One electron on the bare nuclei of C₄H₇NO (SMILES C/C=C\C(N)=O)

The 13 nuclei of C₄H₇NO are fixed by this idealized Z-matrix, in bohr and degrees:
C1
C2 C1 2.85
C3 C2 2.55 C1 128
C4 C3 2.8 C2 125 C1 −5
N5 C4 2.55 C3 113 C2 165
O6 C4 2.3 C3 125 C2 −15
H7 C1 2.05 C2 110 C3 105
H8 C1 2.05 C2 114 C3 −20
H9 C1 2.05 C2 109 C3 −135
H10 C2 2.05 C1 114 H7 −75
H11 C3 2.05 C2 119 C1 180
H12 N5 1.9 C4 124 C3 −5
H13 N5 1.9 C4 117 C3 180
One nonrelativistic electron in ℝ³ has H = −½Δ − Σ Zᵢ/rᵢ in atomic units. We enclose the deepest levels of this ion, C₄H₇NO⁴⁵⁺.

Bounds are rounded outwards (lower ones down, upper ones up). Percentages come from the printed numbers.

Near a nucleus Z, the other 12 attract by Φ + U₁ + U₂ + …, where the multipole Uₗ has the angular mean square (Mₗrˡ)²/(2l+1), so M₁ is the field. Its 1s level should be near e = −Z²/2 − Φ. Distances are shown rounded, but all sums use them unrounded.
C1: Φ = 6/2.85 + 6/4.86 + 6/5.91 + 7/8.36 + 8/5.66 + 3×1/2.05 + 1/4.13 + 1/6.66 + 1/9.28 + 1/9.60 ≈ 8.674, so e ≈ −26.674. The fields, 0.74 from C2, 0.25 from C3, 0.25 from O6, 0.24 from H7 and 8 more, combine to M₁ = 1.17; M₂ = 0.211 and M₃ = 0.200.
C2: Φ = 6/2.85 + 6/2.55 + 6/4.75 + 7/6.86 + 8/5.61 + 1/4.04 + 1/4.13 + 1/4.02 + 1/2.05 + 1/3.97 + 1/7.32 + 1/8.47 ≈ 9.902, so e ≈ −27.902. The fields, 0.92 from C3, 0.74 from C1, 0.27 from C4, 0.25 from O6 and 8 more, combine to M₁ = 1.21; M₂ = 0.520 and M₃ = 0.234.
C3: Φ = 6/4.86 + 6/2.55 + 6/2.8 + 7/4.46 + 8/4.53 + 1/5.998 + 1/5.30 + 1/6.26 + 1/3.95 + 1/2.05 + 1/4.82 + 1/6.21 ≈ 10.691, so e ≈ −28.691. The fields, 0.92 from C2, 0.77 from C4, 0.39 from O6, 0.35 from N5 and 8 more, combine to M₁ = 1.12; M₂ = 0.570 and M₃ = 0.243.
C4: Φ = 6/5.91 + 6/4.75 + 6/2.8 + 7/2.55 + 8/2.3 + 1/6.94 + 1/5.38 + 1/7.57 + 1/6.56 + 1/4.13 + 1/3.94 + 1/3.81 ≈ 12.018, so e ≈ −30.018. The fields, 1.5 from O6, 1.1 from N5, 0.77 from C3, 0.27 from C2 and 8 more, combine to M₁ = 0.454; M₂ = 0.795 and M₃ = 0.442.
N5: Φ = 6/8.36 + 6/6.86 + 6/4.46 + 6/2.55 + 8/4.24 + 1/9.47 + 1/7.77 + 1/9.87 + 1/8.40 + 1/4.77 + 2×1/1.9 ≈ 8.892, so e ≈ −33.392. The fields, 0.92 from C4, 0.44 from O6, 0.30 from C3, 0.28 from H12 and 8 more, combine to M₁ = 1.55; M₂ = 0.516 and M₃ = 0.240.
O6: Φ = 6/5.66 + 6/5.61 + 6/4.53 + 6/2.3 + 7/4.24 + 1/6.36 + 1/4.58 + 1/7.44 + 1/7.62 + 1/6.21 + 1/5.98 + 1/4.64 ≈ 8.898, so e ≈ −40.898. The fields, 1.1 from C4, 0.39 from N5, 0.29 from C3, 0.19 from C2 and 8 more, combine to M₁ = 1.96; M₂ = 0.579 and M₃ = 0.224.

Cutting space into disjoint balls and their exterior, with Neumann conditions, lowers every level. For a nucleus alone in a ball of radius d, the slopes of hydrogen's regular s and p solutions at Zd give floors, in units of Z²: O (d = 0.7) has its first two levels above −0.503×64 and −0.181×64; N (d = 0.8) has its first two levels above −0.503×49 and −0.181×49; C (d = 0.8) has its first two levels above −0.509×36 and −0.193×36; H (d = 0.6) has no level under −2.557. In C4's ball the others attract by at most Σ Z/(distance − 0.8) ≈ 6/5.11 + 6/3.95 + 6/2 + 7/1.75 + 8/1.5 + 1/6.14 + 1/4.58 + 1/6.77 + 1/5.76 + 1/3.33 + 1/3.14 + 1/3.01, which rounds up to 16.7. The exterior's potential is harmonic, so it is lowest on some ball's surface. For each ball, here are that attraction, the floors under its first two levels, and the floor under the potential on its surface.
ball | others | first | second | surface
C1 | 11.3 | −29.7 | −18.3 | −18.8
C2 | 13.1 | −31.5 | −20.1 | −20.6
C3 | 14.2 | −32.6 | −21.2 | −21.7
C4 | 16.7 | −35.1 | −23.7 | −24.2
N5 | 11.8 | −36.5 | −20.7 | −20.6
O6 | 11.1 | −43.3 | −22.7 | −22.6
H11 (the worst H) | 12.9 | −15.5 | – | −14.6
So at most 6 levels lie under ρ = −24.2, set by C4's surface, and the ground energy is at least −43.3, against −1058 for the united atom.

With that count, Temple's lower bound lies about σ²/(−24.2 − e) under the energy of a trial function with variance σ². A plain 1s has σ² ≈ M₁²/Z² + 9M₂²/2Z⁴ + 45M₃²/Z⁶. The factor 1 + Σ Uₗ(1/(lZ²) + r/((l+1)Z)), over l ≤ L, cancels those multipoles and gains about 9M₁²/4Z⁴ + 15M₂²/2Z⁶ + 525M₃²/8Z⁸.
C1: σ² ≈ 1.17²/36 + 0.211²/288 + 0.200²/1037 ≈ 0.038, and with every remainder bounded it is at most 0.039, costing 0.039/2.47 = 0.016. Polarizing gains 0.0024 + 7.2×10⁻⁶ + 1.6×10⁻⁶, and leaves σ² ≤ 0.00039, 0.00012, 6.5×10⁻⁵ for L = 1, 2, 3.
C2: σ² ≈ 1.21²/36 + 0.520²/288 + 0.234²/1037 ≈ 0.042, and with every remainder bounded it is at most 0.043, costing 0.043/3.70 = 0.012. Polarizing gains 0.0025 + 4.3×10⁻⁵ + 2.1×10⁻⁶, and leaves σ² ≤ 0.0012, 0.00015, 6.9×10⁻⁵ for L = 1, 2, 3.
C3: σ² ≈ 1.12²/36 + 0.570²/288 + 0.243²/1037 ≈ 0.036, and with every remainder bounded it is at most 0.037, costing 0.037/4.49 = 0.0082. Polarizing gains 0.0022 + 5.2×10⁻⁵ + 2.3×10⁻⁶, and leaves σ² ≤ 0.0014, 0.00013, 5.2×10⁻⁵ for L = 1, 2, 3.
C4: σ² ≈ 0.454²/36 + 0.795²/288 + 0.442²/1037 ≈ 0.0081, and with every remainder bounded it is at most 0.0084, costing 0.0084/5.82 = 0.0014. Polarizing gains 0.00036 + 0.00010 + 7.6×10⁻⁶, and leaves σ² ≤ 0.0026, 0.00027, 3.6×10⁻⁵ for L = 1, 2, 3.
N5: σ² ≈ 1.55²/49 + 0.516²/534 + 0.240²/2614 ≈ 0.050, and with every remainder bounded it is at most 0.050, costing 0.050/9.19 = 0.0054. Polarizing gains 0.0023 + 1.7×10⁻⁵ + 6.6×10⁻⁷, and leaves σ² ≤ 0.00076, 7.9×10⁻⁵, 5.0×10⁻⁵ for L = 1, 2, 3.
O6: σ² ≈ 1.96²/64 + 0.579²/910 + 0.224²/5825 ≈ 0.060, and with every remainder bounded it is at most 0.061, costing 0.061/16.7 = 0.0037. Polarizing gains 0.0021 + 9.6×10⁻⁶ + 2.0×10⁻⁷, and leaves σ² ≤ 0.00056, 4.9×10⁻⁵, 3.6×10⁻⁵ for L = 1, 2, 3.

Lehmann's method treats the 6 functions together: if (H−λ)(H−ρ) is negative on the span of m of them, m levels lie between λ and ρ. Terms between sites are bounded by Cauchy–Schwarz. This and Ritz's upper bounds take 0.8 s of interval arithmetic. The table has each level's enclosure without polarization, its widths before rounding as L grows, and the best enclosure.
level | near | L=0 | widths at L=1, 2, 3 | best | width/Φ
1 | O6 | [−40.9015, −40.8978] | 3×10⁻⁵, 3×10⁻⁶, 2×10⁻⁶ | [−40.899974, −40.899971] | 3×10⁻⁵%
2 | N5 | [−33.3976, −33.3920] | 8×10⁻⁵, 8×10⁻⁶, 5×10⁻⁶ | [−33.394377, −33.394371] | 7×10⁻⁵%
3 | C4 | [−30.0191, −30.0175] | 0.0004, 5×10⁻⁵, 8×10⁻⁶ | [−30.018038, −30.018029] | 7×10⁻⁵%
4 | C3 | [−28.6990, −28.6908] | 0.0003, 3×10⁻⁵, 1×10⁻⁵ | [−28.69310, −28.69308] | 0.0002%
5 | C2 | [−27.914, −27.902] | 0.0003, 4×10⁻⁵, 2×10⁻⁵ | [−27.90485, −27.90482] | 0.0003%
6 | C1 | [−26.690, −26.674] | 0.0002, 4×10⁻⁵, 2×10⁻⁵ | [−26.67647, −26.67643] | 0.0005%

The C levels spread over at least 3.34, from C4 up to C1. To more digits C2's e is in [−27.9022270, −27.9022269], so level 5 lies between 0.00259 and 0.00263 below it. The balls' −43.3 was 5.9% too low.